Bosons with pair hopping on the Laves graph at filling 1/2

Each site of the infinite Laves graph (the cubic (10,3)-a net) holds any number of bosons, n = b†b. A site has 3 neighbours.
H = −Σ_⟨ij⟩ K_ij + Σ u_i, with K_ij = b_i†b_j + b_i†²b_j² + h.c. and u = 15n(n − 1).
Bound e, the lowest energy per site at mean density ⟨n⟩ = 1/2.

Bounds and percentage ranges are rounded outwards (lower ends down, upper ends up). Gaps and other percentages come from the printed numbers.

Anderson's bound writes H as a sum of overlapping cluster Hamiltonians h, each at least its lowest level. Single bonds need no chemical potential here. Each h conserves N = Σ n, so small N can be diagonalized (levels at or near the minimum are rounded down, to certified floors). For the tail of large N, h is bounded by a sum of one-site floors, since K_ij ≤ κ_i + κ_j with κ = n².
A bond has h = −K₁₂ + (1/3)(u₁ + u₂). On |1, 1⟩, |2, 0⟩ (symmetrized) it is [0, −2; −2, 8]. For N = 0…2 the lowest levels are 0, −1.0001, −0.472. For whole n the floor is 4n² − 5n ≥ 8n − 10 on each end, so h ≥ 8N − 20, which is at least 4 from N = 3 on. So e ≥ 3/2 × (−1.0001) ≥ −1.501.

For the star of bonds around a site, let h be 0.53u + 0.32n at the centre, plus the mean of 0.47u + 0.32n − 1.5K over its 3 neighbours. For N = 0…4 the lowest levels are 0, −0.659, −0.7856, −0.62, 0.175. For whole n the floor is 6.45n² − 7.63n ≥ 3n − 4.18 on the centre and 1.85n² − (673/300)n ≥ 3n − 509/150 on each of 3 tips, so h ≥ 3N − 14.36, which is at least 0.64 from N = 5 on. The stars add up to H with u replaced by u + 0.64n, so e ≥ −0.32 − 0.7856 ≥ −1.106.

Trial states bound e from above. The best Gutzwiller product of one-site states that was found has probabilities P(0), P(1), … ≈ 0.504, 0.493, 0.003, <0.001, … with |⟨b⟩| = 0.56. From its unrounded amplitudes, on-site energy 0.1062 and hopping −0.9451 give e ≤ −0.838. Products of clusters of 2 sites, holding 1/3 of the bonds, give −0.868. Those of 4 sites, holding 1/2 of the bonds, give −0.884.

In the table, a cluster's bonds first have equal weights within a class, each with its share of its ends. Then each u, n and bond gets its own weight. The chemical potential is optimized for every entry. Sectors up to the listed N are certified one by one, on symmetric states, which hold the lowest level by Perron–Frobenius. A double star is a bond and every bond that touches it. A ball of radius 2 has the sites within two steps of one, and their bonds. Gaps from the reweighted bounds to −0.884 are relative to T = 0.986, the size of the hopping energy in the cluster product.
clusters | sites | N ≤ | states in the largest sector | e ≥ (equal) | e ≥ (reweighted) | gap | seconds
bonds | 2 | 24 | 13 | −1.501 | −1.501 | 63% | 0.05
stars | 4 | 6 | 23 | −1.106 | −1.106 | 23% | 0.06
double stars | 6 | 9 | 364 | −1.056 | −1.040 | 16% | 0.3
balls of radius 2 | 10 | 14 | 33412 | −1.025 | −0.997 | 11% | 13

Once averaged over the lattice's symmetries, a state has the same ⟨n⟩, ⟨u⟩ and ⟨K⟩ throughout each class, and reweighting exploits that. The optimum of the equally weighted balls of radius 2 has these uncertified averages:
part | averages | its best share of the class's u or K
α: 1 site of degree 3 | ⟨n⟩ = 0.48, ⟨u⟩ = 0.090 | 0.31
β: 3 sites of degree 3 | ⟨n⟩ = 0.51, ⟨u⟩ = 0.106 | 0.50
γ: 6 sites of degree 1 | ⟨n⟩ = 0.50, ⟨u⟩ = 0.100 | 0.19
3 bonds α–β | ⟨K⟩ = 0.65 | 0.61
6 bonds β–γ | ⟨K⟩ = 0.80 | 0.39
After reweighting, ⟨u⟩ = 0.103 on sites and ⟨K⟩ = 0.73 on bonds. Leaving the weights of n, of u or of the bonds unoptimized gives −0.998, −1.007 or −1.025. With all weights free, also making equivalent sites agree on every P(n) up to n = 4 adds nothing visible. At the reweighted optimum (−0.997) the 10-site cluster has N = 5, and P(n) ≈ 0.504, 0.493, 0.003, <0.001, … on a site of degree 3, against 0.504, 0.493, 0.003, <0.001, … in the cluster product. Thus −0.997 ≤ e ≤ −0.884, and the Gutzwiller bound is too high by 4.6% to 17% of T.

With the hopping scaled by s, using reweighted double stars:
s | e ≥ | Gutzwiller e ≤ | its largest |⟨b⟩|
1/4 | −0.241 | −0.192 | 0.51
1/2 | −0.494 | −0.395 | 0.53
3/4 | −0.760 | −0.610 | 0.54
5/4 | −1.333 | −1.083 | 0.57
As e is concave in s, the true hopping energy at s = 1 is at least (−1.333 + 0.884)/0.25 = −1.796 and at most (−0.884 + 0.241)/0.75 < −0.857.